Raising a lower bound one operator at a time: 8 electrons in 7 orbitals of the cation N=N[CH+]F with its N1–N2 bond stretched to 1.55 Å

The cation CH₂FN₂⁺ (SMILES N=N[CH+]F, with its heavy atoms numbered from the left), with its N1–N2 bond stretched from 1.16 to 1.55 Å. Bond lengths in Å: N2–C 1.25. We keep 8 electrons in 7 localized RHF/6-31G orbitals, and freeze the other 22. Filled in the mean field: 1 = σ(N2–C), 2 = σ(N1–N2), 3 = π(N2–C), 4 = π(N1–N2). Empty: 5 = π*(N1–N2), 6 = π*(N2–C), 7 = σ*(N2–C).

Let a_p and b_p remove an up and a down electron from orbital p, and E_pq = a_p†a_q + b_p†b_q. Then H = Σ h_pq E_pq + ½ Σ (pq|rs) (E_pq E_rs − δ_qr E_ps) is defined by these rounded integrals, with h_pq = h_qp and (pq|rs) = (qp|rs) = (rs|pq). Any others are set to zero. That can drop small repulsion integrals, apart from their mean field, which we add to h. With that and the rounding, this H is only a model of the active space. Energies are in millihartree.
h11 = −5185, h22 = −4643, h33 = −4256, h44 = −3974, h55 = −3581, h66 = −3412, h77 = −3498, h12 = −158, h13 = 9, h14 = −18, h15 = −10, h16 = 7, h17 = −542, h23 = −47, h26 = 85, h27 = 67, h34 = 1, h36 = −619, h37 = −9, h45 = 701, h56 = 1, h57 = 10, h67 = −3
(11|11) = 822, (11|22) = 447, (11|33) = 596, (11|44) = 466, (11|55) = 404, (11|66) = 539, (11|77) = 731, (22|22) = 689, (22|33) = 474, (22|44) = 519, (22|55) = 515, (22|66) = 376, (22|77) = 427, (33|33) = 562, (33|44) = 436, (33|55) = 386, (33|66) = 489, (33|77) = 557, (44|44) = 490, (44|55) = 488, (44|66) = 357, (44|77) = 428, (55|55) = 553, (55|66) = 318, (55|77) = 375, (66|66) = 532, (66|77) = 554, (77|77) = 715
(12|12) = 15, (13|13) = 81, (14|14) = 45, (15|15) = 31, (16|16) = 27, (17|17) = 155, (23|23) = 41, (24|24) = 53, (25|25) = 26, (26|26) = 27, (27|27) = 20, (34|34) = 17, (35|35) = 11, (36|36) = 139, (37|37) = 32, (45|45) = 180, (47|47) = 18, (57|57) = 17, (67|67) = 44
(11|12) = −15, (11|13) = −9, (11|15) = 10, (11|17) = 69, (11|23) = −19, (11|27) = 29, (11|36) = 50, (11|37) = 9, (11|45) = −177, (22|12) = 20, (22|17) = 94, (22|23) = 17, (22|26) = −33, (22|27) = −50, (22|36) = 139, (22|37) = −14, (22|45) = −44, (22|67) = −9, (33|12) = 15, (33|17) = 71, (33|36) = 85, (33|37) = 8, (33|45) = −137, (44|12) = 17, (44|17) = 90, (44|23) = 9, (44|26) = −18, (44|27) = −15, (44|36) = 101, (44|45) = −52, (55|12) = 8, (55|17) = 80, (55|23) = 12, (55|26) = −19, (55|27) = −19, (55|36) = 91, (55|45) = 42, (66|13) = −9, (66|17) = −17, (66|23) = −16, (66|27) = 22, (66|36) = −27, (66|45) = −104, (77|12) = −16, (77|13) = −9, (77|15) = 8, (77|17) = 26, (77|23) = −16, (77|27) = 27, (77|36) = 12, (77|45) = −155
(12|13) = −8, (12|17) = 23, (12|26) = −8, (12|36) = 26, (12|45) = −19, (12|67) = −8, (13|16) = 10, (13|23) = 29, (13|26) = 28, (13|36) = 15, (13|37) = 15, (13|67) = 50, (14|15) = −36, (14|24) = 26, (14|25) = −19, (14|47) = 21, (14|57) = −24, (15|24) = −25, (15|25) = 14, (15|47) = −20, (15|57) = 20, (16|23) = 17, (16|26) = 9, (16|37) = 28, (17|26) = −17, (17|27) = −22, (17|36) = 112, (17|45) = −54, (23|26) = 26, (23|27) = −11, (23|36) = 15, (23|37) = 11, (23|67) = 10, (24|25) = −17, (24|47) = 10, (24|57) = −12, (25|47) = −9, (25|57) = 9, (26|36) = −16, (26|67) = 16, (27|36) = −22, (27|45) = −9, (34|35) = −13, (34|46) = 9, (34|56) = −8, (35|46) = −8, (36|45) = −42, (47|57) = −16

E₀ is the lowest energy of this finite-basis H for 8 electrons with total spin 0. ⟨H⟩ is linear in the moments γ_pq = ⟨E_pq⟩ and Γ(pq|rs) = ⟨E_pq E_rs⟩ − δ_qr γ_ps, the spin-free one- and two-electron reduced density matrices (RDMs). As H is real, we can take the state to be real, with γ_pq = γ_qp and Γ(pq|rs) = Γ(rs|pq) = Γ(qp|sr). Minimizing ⟨H⟩ over all values of the moments that meet a chosen set of necessary conditions is a semidefinite program, and gives a lower bound (the variational 2-RDM method, or bootstrap).

Our operators are the excitations E_pq, the triplet excitations M_pq = √6 b_p†a_q, the singlet pairs S_pq = b_q a_p + b_p a_q, the triplet pairs T_pq = √6 a_q a_p, the hole pairs S† and T†, and c_p = √2 a_p and c†. The square roots only clear fractions. Averaging a state over all directions of its spin leaves γ and Γ unchanged, so we always do so, for trial states too. Then γ and Γ determine the averages of our operators' products. Normal ordering gives
⟨E_pq†E_rs⟩ = δ_pr γ_qs + Γ(qp|rs)
⟨M_pq†M_rs⟩ = 3δ_pr γ_qs − Γ(qp|rs) − 2Γ(qs|rp)
⟨S_pq†S_rs⟩ = Γ(pr|qs) + Γ(ps|qr)
⟨T_pq†T_rs⟩ = Γ(pr|qs) − Γ(ps|qr)
For holes, add 2δ_pq w_rs + 2δ_rs w_pq − δ_ps w_rq − δ_rq w_ps to each Γ(pq|rs), where w = δ − γ.

The N-representability conditions that we impose are:
- Sum rules, two for the number of electrons and one for the total spin: Σ γ_pp = 8, Σ_r Γ(pq|rr) = 7γ_pq and Σ_r Γ(pr|rq) = −2γ_pq.
- Box bounds: 0 ≤ γ_pp ≤ 2, 0 ≤ Γ(pp|qq) ≤ 4, and any other γ is within ±1 and Γ within ±2.
- ⟨A†A⟩ ≥ 0 for each single operator A above.
- The square O†O has ⟨O†O⟩ ≥ 0 for every real combination O of the operators in a chosen basis, so that their moment matrix ⟨A†B⟩ is positive semidefinite. It has a block for each type of operator, and the constant 1 counts as type E. Complete blocks give the P (S, T), Q (S†, T†) and G (E, M) conditions.

This H is small enough to diagonalize, so we do that first. To make a trial state, we take the main kets of the exact lowest state, and optimize and round their amplitudes. This trial state, which we don't normalize, gives an upper bound. In its kets, pq creates the singlet pair a_p†b_q† + a_q†b_p†, and pp creates a_p†b_p†.
ψ = 500|11 22 33 44⟩ − 174|11 22 33 55⟩ − 73|11 22 44 66⟩ + 34|11 22 33 45⟩ + 26|11 22 55 66⟩ − 24|22 33 44 77⟩ − 17|11 22 34 56⟩ − 17|11 22 36 44⟩ − 14|17 22 36 44⟩ + 10|13 22 44 67⟩ − 10|14 22 33 57⟩ + 9|22 33 55 77⟩ − 8|11 22 44 77⟩ − 8|11 23 44 66⟩ + 6|11 27 36 44⟩ − 6|11 33 44 66⟩ + 5|11 22 36 55⟩ + 5|17 22 36 55⟩ − 5|17 22 44 66⟩ − 5|22 33 44 66⟩ + 5|22 44 66 77⟩ − 4|12 33 44 77⟩ − 4|13 22 55 67⟩ − 4|22 33 44 55⟩ − 3|11 22 45 66⟩ + 3|11 22 55 77⟩ + 3|11 23 55 66⟩ − 3|11 24 33 57⟩ − 3|11 33 44 77⟩ + 3|17 26 33 44⟩ − 2|11 27 36 55⟩ + 2|11 27 44 66⟩ − 2|14 22 33 55⟩ + 2|14 22 57 66⟩ + 2|17 22 55 66⟩ − 2|22 55 66 77⟩ − |17 22 36 45⟩ + |22 34 56 77⟩
Its energy is U ≈ −22422.719, and its correlation energy, counted from its first ket, is 118. The orbitals hold 1.99, 2.00, 1.94, 1.77, 0.23, 0.06 and 0.01 electrons. By the gap we mean U minus the lower bound, and by a gain or loss a rise or fall of the lower bound. We also solve with complete blocks beforehand, and use that bound and E₀ to judge our progress and decide when to stop.

We start from 157 operators, and add 7 by a quick search that, after each solve, takes the candidate with the highest estimated gain per operator. That gives this basis:
Block E: all but E12, E21, E22, E23, E24, E25, E26, E32, E42, E52, E62 and E72
Block M: all but M12, M22, M24, M25, M27, M32, M42, M52, M62 and M72
Block S: all but S12, S22, S23, S24, S25, S26 and S27
Block S†: all but S23†, S24†, S25† and S26†
Block T: all but T12, T23, T24, T25, T26 and T27
Block T†: all but T12†, T23†, T24†, T25†, T26† and T27†
Block c: all but c2
Block c†: all but c2†
The bound is then −22695.0.

At each step we look for single operators or small groups that would rule out the current minimizer, and shortlist them, mainly by cheap estimates that use ψ. We try each candidate by solving again, and keep the one that raises the bound most per operator. Those that we show or work through are picked afterwards: the winner, and a sample that favours large gains and violations. Choices are made before rounding, and ties or very near ties are broken arbitrarily. Gains, losses and computed bounds follow from the rounded gaps, so a very small gain or loss shows as zero. Moments, matrix entries, weights and other diagnostics are each rounded from unrounded values, so they can disagree in the last digits, or show as zero when small. Numbers are computed in floating point unless they are called proved. Proved bounds are rounded outwards, and the windows between them come from the printed numbers, as do percentages. By the minimizer we mean the optimal moments, taken near their analytic centre if they aren't unique.

In tables, O combines the new operators, and perhaps some already in the basis, so that its square has a negative average at the minimizer.

Steps 1 to 3, showing only what we keep:
step | gap | add | O | ⟨O†O⟩ | in ψ | gain
1 | 272.3 | M25 | M14 + M25 | −6.6 | 0.03 | 127.6
2 | 144.7 | S25† | S25† − 0.9 S47† | −3.5 | 0.18 | 78.4
3 | 66.3 | E26 | E26 − 0.7 E44 + 0.6 E33 | −2.3 | 0.23 | 24.0

The dual solution is a certificate: it writes ⟨H⟩ as the bound plus nonnegative terms, such as weighted squares. A term's slack is its value in ψ, so the slacks add up to the gap and show where the bound, or ψ, falls short. In a tight certificate, an operator's square can therefore have a large weight only if the operator nearly annihilates ψ. A certificate's split into squares isn't unique, so squares that we quote in different places can come from different splits. If a square averages to −v at the minimizer, forcing it up to zero should raise the bound by about kv²/2, where k is its stiffness. A new operator often gains more than that, since it allows other squares too. One extra solve gives the stiffness of every square: 1/k = gᵀ(∇²Φ)⁻¹g, where g is the gradient of that average with respect to the independent moments, and Φ = −μ Σ log det is the interior-point solver's barrier, summed over the blocks and scalar inequalities, at the central path's point with μ = gap/200.

Step 4. The gap is 42.3. We try 24 candidates, and show 12.
Terms with most slack, taking at most one from each block: the square of M25 − 0.18 M21 + 0.18 M74 + 0.13 M15 + … with weight 50 has 8; the square of E17 − 0.96 E27 + 0.64 E36 + 1.57 + … with weight 111 has 6; the square of S22† − 0.45 S12† + 0.23 S33† − 0.23 S27† + … with weight 49 has 3.9.
(a) The minimizer has Γ(25|47) = 1.09 (0.01 in ψ; coefficient −18 in ⟨H⟩, counting every term with this moment), γ44 = 1.77, γ77 = 0.03, Γ(22|77) = 0.04, Γ(27|45) = −0.10, Γ(27|72) = 0.00, Γ(44|55) = 0.09 and Γ(45|54) = −0.03. For O = M27 + 0.4 M54,
⟨O†O⟩ = [3γ77 − 2Γ(22|77) − Γ(27|72)] + 0.16[3γ44 − 2Γ(44|55) − Γ(45|54)] − 0.8[2Γ(25|47) + Γ(27|45)] = 0.01 + 0.83 − 1.66 = −0.82, against 0.82 in ψ.
Adding M27 would give the enlarged matrix the lowest eigenvalue −1.4, whose eigenvector's square has stiffness 1.9, which suggests a gain of 1.9. It gains 15.5.
(b) The minimizer has Γ(26|36) = 0.22 (0.03 in ψ; coefficient −32 in ⟨H⟩) and Γ(26|26) = −0.20 (−0.02 in ψ; coefficient 27 in ⟨H⟩). For A = M36, B = M26, C = M63 and D = M62,
⟨A†A⟩ = 3γ66 − 2Γ(33|66) − Γ(36|63) = 0.18
⟨A†B⟩ = −2Γ(23|66) − Γ(26|63) = −0.107, ⟨B†B⟩ = 3γ66 − 2Γ(22|66) − Γ(26|62) = 0.10
⟨A†C⟩ = −3Γ(36|36) = 0.94, ⟨B†C⟩ = −3Γ(26|36) = −0.66, ⟨C†C⟩ = 3γ33 − 2Γ(33|66) − Γ(36|63) = 5.69
⟨A†D⟩ = −3Γ(26|36) = −0.66, ⟨B†D⟩ = −3Γ(26|26) = 0.59, ⟨C†D⟩ = 3γ23 − 2Γ(23|66) − Γ(26|63) = −0.07, ⟨D†D⟩ = 3γ22 − 2Γ(22|66) − Γ(26|62) = 5.64
So O = A − 0.9B − 0.3C + 0.2D has ⟨O†O⟩ = −0.20, against 0.30 in ψ.
Adding M62 would give eigenvalue −0.12 and stiffness 170, so we expect 1.2. It gains 2.6.
(c) The minimizer has Γ(14|52) = 0.48 (0.00 in ψ; coefficient −38 in ⟨H⟩) and Γ(12|54) = −0.25 (0.00 in ψ; coefficient −38 in ⟨H⟩). For A = T15† and B = T24†,
⟨A†A⟩ = 6 − 3γ11 − 3γ55 + Γ(11|55) − Γ(15|51) = 0.02
⟨A†B⟩ = Γ(12|54) − Γ(14|52) = −0.73, ⟨B†B⟩ = 6 − 3γ22 − 3γ44 + Γ(22|44) − Γ(24|42) = 0.07
So O = A + B has ⟨O†O⟩ = −1.4, against 0.03 in ψ.
Adding T24† would give eigenvalue −0.88 and stiffness 26, so we expect 10. It gains 11.7.
Gains from other candidates: E24 → 8.9; E25 → 14.7; E32 → 4.3; E62 → 5.2; M12 → 12.9; S22 → 2.5; S23† → 2.8; S24† → 17.0; T24 → 3.7.
We keep S24†, which puts a singlet pair into σ(N1–N2) and π(N1–N2). Since S24† puts an electron into the nearly full σ(N1–N2), it nearly annihilates ψ, and its square averages to only 0.0004 there. The new certificate has S24† in the square of S24† − 0.48 S15† + 0.32 S14† − 0.13 S57† + …, with weight 60, and its cross terms with S24† supply −16 of the coefficient −18 of Γ(25|47) in ⟨H⟩.

Step 5. The gap is 25.26. We try 24 candidates, and show 10.
Terms with most slack: the square of E17 − 0.82 E27 + 0.59 E36 + 0.88 + … with weight 137 has 5; the square of S22† − 0.63 S12† − 0.29 S27† + 0.2 S13† + … with weight 60 has 2.5.
(a) The minimizer has Γ(12|76) = 0.05 (0.00 in ψ; coefficient −16 in ⟨H⟩) and Γ(23|37) = −0.05 (0.00 in ψ; coefficient 22 in ⟨H⟩). For A = M27, B = M16 and C = M33,
⟨A†A⟩ = 3γ77 − 2Γ(22|77) − Γ(27|72) = 0.01
⟨A†B⟩ = −2Γ(12|76) − Γ(16|72) = −0.10, ⟨B†B⟩ = 3γ66 − 2Γ(11|66) − Γ(16|61) = 0.04
⟨A†C⟩ = −2Γ(23|37) − Γ(27|33) = 0.12, ⟨B†C⟩ = −2Γ(13|36) − Γ(16|33) = 0.01, ⟨C†C⟩ = 3γ33 − 3Γ(33|33) = 0.07
So O = A + 0.6B − 0.6C has ⟨O†O⟩ = −0.22, against 0.021 in ψ.
Adding M27 would give eigenvalue −0.20 and stiffness 14, so we expect 0.28. It gains 2.94.
(b) The minimizer has Γ(17|26) = 0.15 (0.02 in ψ; coefficient −34 in ⟨H⟩). For A = E17, B = E62, C = E63 and D = E71,
⟨A†A⟩ = γ77 + Γ(17|71) = 0.0252
⟨A†B⟩ = Γ(17|26) = 0.155, ⟨B†B⟩ = γ22 + Γ(26|62) = 1.92
⟨A†C⟩ = Γ(17|36) = −0.171, ⟨B†C⟩ = γ23 + Γ(26|63) = −0.02, ⟨C†C⟩ = γ33 + Γ(36|63) = 1.91
⟨A†D⟩ = Γ(17|17) = −0.125, ⟨B†D⟩ = Γ(17|62) = −0.02, ⟨C†D⟩ = Γ(17|63) = 0.04, ⟨D†D⟩ = γ11 + Γ(17|71) = 1.98
So O = A − 0.1B + 0.1C + 0.06D has ⟨O†O⟩ = −0.0085, against 0.019 in ψ.
Adding E62 would give eigenvalue −0.035 and stiffness 2200, so we expect 1.3. It gains 4.35.
Gains from other candidates: E21 → 1.52; M32 → 1.65; M62 → 1.78; S12 → 1.53; S26 → 0.65; S23† → 4.14; T12† → 1.83; T27† → 0.50.
We keep E62, which moves an electron from σ(N1–N2) to π*(N2–C).

Step 6. The gap is 20.91. We try 25 candidates.
The off-diagonal moments that lower the minimizer's energy most, relative to ψ, are γ17 = 0.021 (0.010 in ψ; coefficient −1084 in ⟨H⟩), Γ(15|24) = 0.18 (0.00 in ψ; coefficient −50 in ⟨H⟩), Γ(22|36) = −0.119 (−0.099 in ψ; coefficient 278 in ⟨H⟩) and Γ(17|36) = −0.169 (−0.147 in ψ; coefficient 224 in ⟨H⟩).
As a check, we then solve for each operator not yet in block E, with these gains: E12 → 1.91; E21 → 0.96; E22 → 0.00; E23 → 2.26; E24 → 0.85; E25 → 1.24; E32 → 1.74; E42 → 1.31; E52 → 0.76; E72 → 4.15.
And for each not yet in block M: M12 → 2.57; M22 → 0.00; M24 → 0.52; M27 → 2.48; M32 → 0.98; M42 → 0.26; M52 → 0.04; M62 → 1.31; M72 → 1.91.
And for each not yet in block S: S12 → 1.35; S22 → 1.06; S23 → 0.99; S24 → 0.03; S25 → 0.01; S26 → 0.22; S27 → 0.36.
And for each not yet in block S†: S23† → 2.97; S26† → 0.91.
And for each not yet in block T: T12 → 0.00; T23 → 0.00; T24 → 0.00; T25 → 0.00; T26 → 0.21; T27 → 1.55.
And for each not yet in block T†: T12† → 1.52; T23† → 0.06; T24† → 0.31; T25† → 2.48; T26† → 0.65; T27† → 0.17.
The best of these is also the best of our candidates. We keep E72, which moves an electron from σ(N1–N2) to σ*(N2–C).

Step 7. The gap is 16.76. We try 24 candidates, and show 13.
Terms with most slack: the square of E17 + 0.68 E36 − 0.41 E66 + 1.32 + … with weight 278 has 2.6; the square of S22† + 0.61 S12† + 0.4 S11† + 0.23 S33† + … with weight 72 has 1.3; the square of M21 − 0.87 M33 − 0.63 M66 − 0.49 M44 + … with weight 34 has 1.1.
(a) The minimizer has Γ(12|73) = −0.06 (0.00 in ψ; coefficient 0 in ⟨H⟩) and Γ(22|33) = 3.83 (3.89 in ψ). For A = S23† and B = S17†,
⟨A†A⟩ = 2 − γ22 − γ33 + Γ(22|33) + Γ(23|32) = 0
⟨A†B⟩ = Γ(12|73) + Γ(13|72) = −0.055, ⟨B†B⟩ = 2 − γ11 − γ77 + Γ(11|77) + Γ(17|71) = 0.02
So O = A + 0.9B has ⟨O†O⟩ = −0.083, against 0.012 in ψ.
Adding S23† would give eigenvalue −0.074 and stiffness 0.29, so we expect less than 0.01. It gains 2.71.
(b) The minimizer has Γ(12|73) = −0.06 (0.00 in ψ; coefficient 0 in ⟨H⟩). For A = M37, B = M12 and C = M61,
⟨A†A⟩ = 3γ77 − 2Γ(33|77) − Γ(37|73) = 0.026
⟨A†B⟩ = −Γ(12|73) − 2Γ(13|72) = 0.054, ⟨B†B⟩ = 3γ22 − 2Γ(11|22) − Γ(12|21) = 0.04
⟨A†C⟩ = −Γ(16|37) − 2Γ(17|36) = 0.35, ⟨B†C⟩ = −3Γ(12|16) = 0.01, ⟨C†C⟩ = 3γ11 − 2Γ(11|66) − Γ(16|61) = 5.73
So O = A − 0.7B − 0.1C has ⟨O†O⟩ = −0.041, against 0.039 in ψ.
Adding M12 would give eigenvalue −0.054 and stiffness 27, so we expect 0.04. It gains 1.66.
(c) The minimizer has Γ(15|24) = 0.15 (0.00 in ψ; coefficient −50 in ⟨H⟩) and Γ(14|25) = −0.15 (0.00 in ψ; coefficient −38 in ⟨H⟩). For A = T12† and B = T45†,
⟨A†A⟩ = 6 − 3γ11 − 3γ22 + Γ(11|22) − Γ(12|21) = 0.01
⟨A†B⟩ = Γ(14|25) − Γ(15|24) = −0.30, ⟨B†B⟩ = 6 − 3γ44 − 3γ55 + Γ(44|55) − Γ(45|54) = 0.01
So O = A + B has ⟨O†O⟩ = −0.58, against 0.008 in ψ.
Adding T12† would give eigenvalue −0.28 and stiffness 42, so we expect 1.6. It gains 1.27.
Gains from other candidates: E23 → 2.40; E25 → 1.16; E52 → 0.58; M27 → 1.87; M32 → 0.90; M72 → 0.69; S27 → 0.14; T23† → 0.08; T25† → 1.97; T26† → 0.74.
We keep S23†, which puts a singlet pair into σ(N1–N2) and π(N2–C). To see why S23† and S66† go together, note that S23†|11 23 44 66⟩ = −S66†|11 22 33 44⟩. These kets have amplitudes −8 and 500 in ψ, so they cancel in S23† − 0.016 S66†. Its square averages to 0.00031 in ψ, against 0.0013 for S23† alone. The new certificate has S23† in the square of S23† + 0.47 S13† − 0.13 S12† − 0.03 S66† + …, with weight 129, and its cross terms with S23† supply −17 of the coefficient −32 of Γ(26|36) in ⟨H⟩.

Step 8. The gap is 14.05. We try 25 candidates, and show 12.
(a) The minimizer has Γ(15|24) = 0.13 (0.00 in ψ; coefficient −50 in ⟨H⟩) and Γ(14|25) = −0.13 (0.00 in ψ; coefficient −38 in ⟨H⟩). For A = T12† and B = T45†,
⟨A†A⟩ = 6 − 3γ11 − 3γ22 + Γ(11|22) − Γ(12|21) = 0.02
⟨A†B⟩ = Γ(14|25) − Γ(15|24) = −0.27, ⟨B†B⟩ = 6 − 3γ44 − 3γ55 + Γ(44|55) − Γ(45|54) = 0.01
So O = A + B has ⟨O†O⟩ = −0.51, against 0.008 in ψ.
Adding T12† would give eigenvalue −0.25 and stiffness 59, so we expect 1.8. It gains 1.30.
(b) The minimizer has Γ(36|36) = −0.299 (−0.282 in ψ; coefficient 139 in ⟨H⟩) and Γ(46|46) = 0.07 (0.00 in ψ; coefficient 0 in ⟨H⟩). For A = S66, B = S33, C = S23 and D = S44,
⟨A†A⟩ = 2Γ(66|66) = 0.1058
⟨A†B⟩ = 2Γ(36|36) = −0.5987, ⟨B†B⟩ = 2Γ(33|33) = 3.831
⟨A†C⟩ = 2Γ(26|36) = 0.1283, ⟨B†C⟩ = 2Γ(23|33) = −0.001, ⟨C†C⟩ = Γ(22|33) + Γ(23|32) = 1.92
⟨A†D⟩ = 2Γ(46|46) = 0.137, ⟨B†D⟩ = 2Γ(34|34) = 0.01, ⟨C†D⟩ = 2Γ(24|34) = 0.01, ⟨D†D⟩ = 2Γ(44|44) = 3.50
So O = A + 0.16B − 0.07C − 0.04D has ⟨O†O⟩ = −0.0017, against 0.011 in ψ.
Adding S23 would give eigenvalue −0.0082 and stiffness 4400, so we expect 0.15. It gains 0.26.
Gains from other candidates: E21 → 0.83; E23 → 1.09; E25 → 1.02; E42 → 1.14; M27 → 0.77; M42 → 0.08; S22 → 0.46; S24 → 0.05; S26† → 1.21; T25† → 1.29.
We keep T12†, which puts a triplet pair into σ(N2–C) and σ(N1–N2). Since T12† puts an electron into the nearly full σ(N1–N2), it nearly annihilates ψ, and its square averages to only 0.0002 there. The new certificate has T12† in the square of T17† + 0.95 T13† − 0.69 T45† − 0.66 T12† + …, with weight 6.8, and its cross terms with T12† supply −8.6 of the coefficient −38 of Γ(11|23) in ⟨H⟩.

Step 9. The gap is 12.75. We try 25 candidates, and show 8.
Off the diagonal, the energy is lowered most by γ17 = 0.019 (0.010 in ψ; coefficient −1084 in ⟨H⟩), Γ(33|45) = 0.172 (0.150 in ψ; coefficient −274 in ⟨H⟩), Γ(17|36) = −0.168 (−0.147 in ψ; coefficient 224 in ⟨H⟩) and Γ(11|45) = 0.163 (0.150 in ψ; coefficient −354 in ⟨H⟩).
add | lowest eigenvector of the enlarged matrix | eigenvalue −v | eigenvector's square in ψ | k | kv²/2 | gain
E52 | 0.9 E47 − 0.3 E15 + 0.2 E56 − 0.05 E52 + … | −0.0039 | 0.0061 | 7600 | 0.06 | 0.20
M27 | 0.7 M27 + 0.5 M16 − 0.3 M36 + 0.2 M44 + … | −0.059 | 0.0051 | 120 | 0.21 | 0.57
M62 | 0.6 M26 − 0.5 M37 − 0.4 M36 − 0.05 M62 + … | −0.0093 | 0.010 | 2700 | 0.12 | 0.29
S22 | 0.7 S66 + 0.6 S77 − 0.2 S36 + 0.05 S22 + … | −0.0083 | 0.010 | 6300 | 0.22 | 0.37
S26 | 0.5 S17 − 0.4 S26 − 0.4 S37 − 0.4 S67 + … | −0.013 | 0.013 | 540 | 0.05 | 0.20
S26† | 0.8 S26† − 0.5 S17† + 0.2 S37† + 0.2 S16† + … | −0.027 | 0.0044 | 4.9 | <0.01 | 1.22
T27 | 0.6 T17 − 0.5 T27 + 0.4 T37 + 0.3 T45 + … | −0.012 | 0.013 | 630 | 0.05 | 0.24
T25† | 0.8 T25† + 0.5 T15† + 0.3 T14† + 0.2 T35† + … | −0.048 | 0.0081 | 220 | 0.25 | 0.80
We keep S26†, which puts a singlet pair into σ(N1–N2) and π*(N2–C).

Step 10. The gap is 11.53. We try 25 candidates, and show 8.
(a) The minimizer has γ55 = 0.239 (0.227 in ψ). For A = T25† and B = T15†,
⟨A†A⟩ = 6 − 3γ22 − 3γ55 + Γ(22|55) − Γ(25|52) = 0
⟨A†B⟩ = −3γ12 + Γ(12|55) − Γ(15|52) = −0.029, ⟨B†B⟩ = 6 − 3γ11 − 3γ55 + Γ(11|55) − Γ(15|51) = 0.023
So O = A + 0.7B has ⟨O†O⟩ = −0.029, against 0.012 in ψ.
Adding T25† would give eigenvalue −0.037 and stiffness 270, so we expect 0.18. It gains 0.59.
(b) The minimizer has Γ(23|77) = 0.011 (0.001 in ψ; coefficient −32 in ⟨H⟩). For A = S37 and B = S27,
⟨A†A⟩ = Γ(33|77) + Γ(37|73) = 0.0066
⟨A†B⟩ = Γ(23|77) + Γ(27|73) = 0.0103, ⟨B†B⟩ = Γ(22|77) + Γ(27|72) = 0.0134
So O = A − 0.7B has ⟨O†O⟩ = −0.0013, against 0.013 in ψ.
Adding S27 would give eigenvalue −0.0038 and stiffness 2500, so we expect 0.02. It gains 0.03.
(c) The minimizer has γ33 = 1.932 (1.944 in ψ) and Γ(23|77) = 0.011 (0.001 in ψ; coefficient −32 in ⟨H⟩). For A = E23, B = E77, C = E11 and D = E33,
⟨A†A⟩ = γ33 + Γ(23|32) = 0.0051
⟨A†B⟩ = Γ(23|77) = 0.0112, ⟨B†B⟩ = γ77 + Γ(77|77) = 0.025
⟨A†C⟩ = Γ(11|23) = 0.023, ⟨B†C⟩ = Γ(11|77) = 0.009, ⟨C†C⟩ = γ11 + Γ(11|11) = 3.96
⟨A†D⟩ = Γ(23|33) = 0.000, ⟨B†D⟩ = Γ(33|77) = 0.022, ⟨C†D⟩ = Γ(11|33) = 3.842, ⟨D†D⟩ = γ33 + Γ(33|33) = 3.85
So O = A − 0.5B − 0.2C + 0.2D has ⟨O†O⟩ = −0.0066, against 0.0048 in ψ.
Adding E23 would give eigenvalue −0.018 and stiffness 1600, so we expect 0.26. It gains 0.74.
Gains from other candidates: E21 → 0.17; E32 → 0.64; E42 → 0.17; S22 → 0.34; T27† → 0.08.
We keep E23, which moves an electron from π(N2–C) to σ(N1–N2).

Step 11. The gap is 10.79. We try 25 candidates.
Terms with most slack: the square of E17 + 0.59 E36 − 0.36 E77 + 0.94 + … with weight 350 has 1.6; the square of S22† + 0.86 S12† + 0.58 S11† + 0.25 S33† + … with weight 79 has 0.9.
As a check, we then solve for each operator not yet in block E, with these gains: E12 → 0.24; E21 → 0.35; E22 → 0.00; E24 → 0.29; E25 → 0.09; E32 → 0.15; E42 → 0.14; E52 → 0.10.
And for each not yet in block M: M12 → 0.33; M22 → 0.00; M24 → 0.17; M27 → 0.05; M32 → 0.13; M42 → 0.00; M52 → 0.00; M62 → 0.36; M72 → 0.33.
And for each not yet in block S: S12 → 0.12; S22 → 0.27; S23 → 0.20; S24 → 0.00; S25 → 0.00; S26 → 0.04; S27 → 0.01.
And for each not yet in block T: T12 → 0.00; T23 → 0.00; T24 → 0.00; T25 → 0.00; T26 → 0.02; T27 → 0.21.
And for each not yet in block T†: T23† → 0.00; T24† → 0.06; T25† → 0.50; T26† → 0.01; T27† → 0.08.
The best of these is also the best of our candidates. We keep T25†, which puts a triplet pair into σ(N1–N2) and π*(N1–N2).

Step 12. The gap is 10.29. We try 25 candidates, and show 11.
Slack in each block or other part of the certificate, leaving out any that rounds to zero: E 5.1, M 1.4, S 0.4, S† 2.4, T 0.2, T† 0.8.
(a) The minimizer has Γ(17|36) = −0.164 (−0.147 in ψ; coefficient 224 in ⟨H⟩) and Γ(33|77) = 0.0215 (0.0201 in ψ). For A = M37, B = M61, C = M62 and D = M73,
⟨A†A⟩ = 3γ77 − 2Γ(33|77) − Γ(37|73) = 0.02199
⟨A†B⟩ = −Γ(16|37) − 2Γ(17|36) = 0.3240, ⟨B†B⟩ = 3γ11 − 2Γ(11|66) − Γ(16|61) = 5.77
⟨A†C⟩ = −Γ(26|37) − 2Γ(27|36) = −0.116, ⟨B†C⟩ = 3γ12 − 2Γ(12|66) − Γ(16|62) = 0.01, ⟨C†C⟩ = 3γ22 − 2Γ(22|66) − Γ(26|62) = 5.78
⟨A†D⟩ = −3Γ(37|37) = 0.120, ⟨B†D⟩ = −2Γ(13|76) − Γ(16|73) = 0.01, ⟨C†D⟩ = −2Γ(23|76) − Γ(26|73) = 0.00, ⟨D†D⟩ = 3γ33 − 2Γ(33|77) − Γ(37|73) = 5.77
So O = A − 0.06B + 0.02C − 0.02D has ⟨O†O⟩ = −0.00094, against 0.0028 in ψ.
Adding M62 would give eigenvalue −0.010 and stiffness 3900, so we expect 0.20. It gains 0.35.
(b) The minimizer has Γ(12|67) = 0.007 (0.003 in ψ; coefficient −16 in ⟨H⟩) and Γ(12|77) = 0.0059 (0.0029 in ψ; coefficient −32 in ⟨H⟩). For A = E21, B = E67 and C = E77,
⟨A†A⟩ = γ11 + Γ(12|21) = 0.0018
⟨A†B⟩ = Γ(12|67) = 0.0067, ⟨B†B⟩ = γ77 + Γ(67|76) = 0.021
⟨A†C⟩ = Γ(12|77) = 0.0059, ⟨B†C⟩ = Γ(67|77) = 0.001, ⟨C†C⟩ = γ77 + Γ(77|77) = 0.024
So O = A − 0.3B − 0.2C has ⟨O†O⟩ = −0.0016, against 0.0013 in ψ.
Adding E21 would give eigenvalue −0.0072 and stiffness 4700, so we expect 0.12. It gains 0.37.
Gains from other candidates: E42 → 0.10; E52 → 0.08; M12 → 0.33; M24 → 0.01; M27 → 0.11; M72 → 0.33; S22 → 0.29; S27 → 0.01; T27 → 0.16.
We keep E21, which moves an electron from σ(N2–C) to σ(N1–N2).

Step 13. The gap is 9.92. We try 25 candidates, and show 9.
(a) The minimizer has Γ(34|56) = 0.10 (0.06 in ψ; coefficient −16 in ⟨H⟩) and Γ(44|55) = 0.025 (0.014 in ψ). For A = M45, B = M54, C = M36 and D = M72,
⟨A†A⟩ = 3γ55 − 2Γ(44|55) − Γ(45|54) = 0.65904
⟨A†B⟩ = −3Γ(45|45) = 1.83784, ⟨B†B⟩ = 3γ44 − 2Γ(44|55) − Γ(45|54) = 5.2514
⟨A†C⟩ = −2Γ(34|56) − Γ(36|54) = −0.15291, ⟨B†C⟩ = −2Γ(35|46) − Γ(36|45) = −0.3073, ⟨C†C⟩ = 3γ66 − 2Γ(33|66) − Γ(36|63) = 0.1639
⟨A†D⟩ = −2Γ(25|47) − Γ(27|45) = −0.113, ⟨B†D⟩ = −2Γ(24|57) − Γ(27|54) = −0.028, ⟨C†D⟩ = −2Γ(26|37) − Γ(27|36) = −0.054, ⟨D†D⟩ = 3γ22 − 2Γ(22|77) − Γ(27|72) = 5.94
So O = A − 0.33B + 0.3C + 0.02D has ⟨O†O⟩ = −0.00063, against 0.0084 in ψ.
Adding M72 would give eigenvalue −0.0044 and stiffness 11000, so we expect 0.11. It gains 0.28.
(b) The minimizer has Γ(24|47) = 0.011 (0.001 in ψ; coefficient 20 in ⟨H⟩) and Γ(25|47) = 0.05 (0.01 in ψ; coefficient −18 in ⟨H⟩). For A = M27, B = M44 and C = M54,
⟨A†A⟩ = 3γ77 − 2Γ(22|77) − Γ(27|72) = 0.008
⟨A†B⟩ = −2Γ(24|47) − Γ(27|44) = −0.009, ⟨B†B⟩ = 3γ44 − 3Γ(44|44) = 0.042
⟨A†C⟩ = −2Γ(25|47) − Γ(27|45) = −0.113, ⟨B†C⟩ = −3Γ(44|45) = −0.39, ⟨C†C⟩ = 3γ44 − 2Γ(44|55) − Γ(45|54) = 5.25
So O = A + 0.8B + 0.1C has ⟨O†O⟩ = −0.012, against 0.021 in ψ.
Adding M27 would give eigenvalue −0.019 and stiffness 110, so we expect 0.02. It gains 0.09.
Gains from other candidates: E12 → 0.19; M12 → 0.32; M62 → 0.28; S22 → 0.26; S22 and S23 → 0.44; S26 → 0.04; T27 → 0.14.
We keep M12, which moves an electron from σ(N1–N2) to σ(N2–C) and flips its spin.

Step 14. The gap is 9.60. We try 25 candidates, and show 10.
add | eigenvector | −v | in ψ | k | kv²/2 | gain
E24 | 0.6 E14 + 0.6 E24 − 0.4 E57 − 0.2 E34 + … | −0.0048 | 0.0076 | 2500 | 0.03 | 0.07
E52 | 0.8 E47 − 0.5 E15 − 0.3 E57 − 0.03 E52 + … | −0.0012 | 0.0044 | 25000 | 0.02 | 0.06
M27 | 0.7 M27 + 0.4 M44 − 0.4 M55 − 0.3 M36 + … | −0.021 | 0.0064 | 110 | 0.02 | 0.10
M62 | 0.6 M26 − 0.6 M37 − 0.5 M36 − 0.04 M62 + … | −0.0083 | 0.0065 | 4300 | 0.15 | 0.27
M72 | 0.7 M17 + 0.5 M45 + 0.4 M36 + 0.024 M72 + … | −0.0033 | 0.0050 | 17000 | 0.09 | 0.23
S22, S23 | 0.9 S66 + 0.3 S77 − 0.2 S36 + 0.2 S67 + … | −0.0090 | 0.0073 | 5800 | 0.23 | 0.37
S23 | 0.8 S66 + 0.4 S67 − 0.3 S36 − 0.06 S23 + … | −0.0054 | 0.0056 | 7200 | 0.10 | 0.17
T27 | 0.9 T17 − 0.3 T27 + 0.3 T36 + 0.1 T37 + … | −0.0029 | 0.0068 | 10000 | 0.04 | 0.10
T26† | 0.7 T17† − 0.4 T45† − 0.4 T26† + 0.4 T25† + … | −0.00071 | 0.0040 | 600 | <0.01 | 0.01
T27† | 0.7 T45† − 0.6 T27† + 0.3 T36† + 0.1 T12† + … | −0.0093 | 0.0057 | 250 | 0.01 | 0.04
We keep M62, which moves an electron from σ(N1–N2) to π*(N2–C) and flips its spin.

Step 15. The gap is 9.33. We try 25 candidates, and show 9.
add | eigenvector | −v | in ψ | k | kv²/2 | gain
E24 | 0.6 E14 + 0.6 E24 − 0.4 E57 − 0.2 E34 + … | −0.0049 | 0.0075 | 2600 | 0.03 | 0.08
E52 | 0.8 E47 − 0.5 E15 − 0.3 E57 − 0.03 E52 + … | −0.0012 | 0.0049 | 26000 | 0.02 | 0.06
M24 | 0.6 M24 − 0.4 M36 + 0.3 M14 + 0.2 M25 + … | −0.0018 | 0.0056 | 1000 | <0.01 | 0.01
M27 | 0.7 M27 + 0.5 M44 − 0.4 M55 − 0.2 M36 + … | −0.022 | 0.0072 | 96 | 0.02 | 0.06
M72 | 0.8 M17 + 0.5 M45 + 0.4 M36 + 0.024 M72 + … | −0.0032 | 0.0044 | 18000 | 0.09 | 0.22
S22 | 0.7 S66 + 0.6 S77 − 0.2 S36 + 0.03 S22 + … | −0.0039 | 0.0055 | 13000 | 0.10 | 0.17
S23 | 0.9 S66 − 0.3 S36 + 0.2 S67 − 0.05 S23 + … | −0.0038 | 0.0052 | 9000 | 0.06 | 0.12
S27 | 0.7 S55 + 0.5 S45 + 0.2 S27 + 0.2 S44 + … | −0.0010 | 0.0037 | 5000 | <0.01 | 0.01
T27 | 0.9 T17 + 0.3 T36 − 0.3 T27 + 0.2 T37 + … | −0.0026 | 0.0068 | 9800 | 0.03 | 0.10
We keep M72, which moves an electron from σ(N1–N2) to σ*(N2–C) and flips its spin.

With 15 operators added, the bound is −22431.83 and the gap is 9.11. We stop here, because little is left to gain in this way.

To judge what completing one block would gain, we can add up kv²/2 over the negative eigenvectors that it would have at the last minimizer:
block | lowest eigenvalue | Σ kv²/2 | gain
E | −0.0081 | 0.11 | 0.58
M | −0.021 | 0.03 | 0.16
S | −0.0077 | 0.24 | 0.37
T | −0.0026 | 0.02 | 0.09
T† | −0.010 | 0.03 | 0.09
Completing every block, which gives all of P, Q and G, would leave a gap of 7.99. Adding the T1 and T2 conditions as well, ⟨O†O + OO†⟩ ≥ 0 for every cubic O, would leave 1.316.

The sum-of-squares certificate for the conditions that we chose, rounded to rational numbers and verified in exact arithmetic, proves E₀ ≥ −22431.83. These are some of its main squares:
weight | operator | slack
558 | E17 + 0.26 E36 − 0.17 E66 + 0.34 + … | 0.8
196 | E77 + 0.92 E11 − 0.49 E45 − 2.24 + … | 0.5
143 | E36 − 0.32 E45 + 0.16 E63 − 0.17 + … | 0.5
138 | E67 + 0.53 E31 − 0.23 E23 + 0.23 + … | 0.3
100 | M17 + 0.42 M36 + 0.11 M77 − 0.09 M37 + … | 0.3
33 | M45 − 0.45 M55 − 0.31 M54 − 0.26 M66 + … | 0.3
The sum E11 + E77 counts the electrons in σ(N2–C) and σ*(N2–C) together, and that number fluctuates much less than its parts: its variance is 0.0025 in ψ, against 0.020 for E77 alone.

With the trial state, we have proved −22431.83 ≤ E₀ ≤ −22422.71, a window of 9.12, or 7.7% of ψ's correlation energy. Our earlier diagonalization gave E₀ ≈ −22423.75, so the lower bound is off by 8.08 and the upper by 1.04.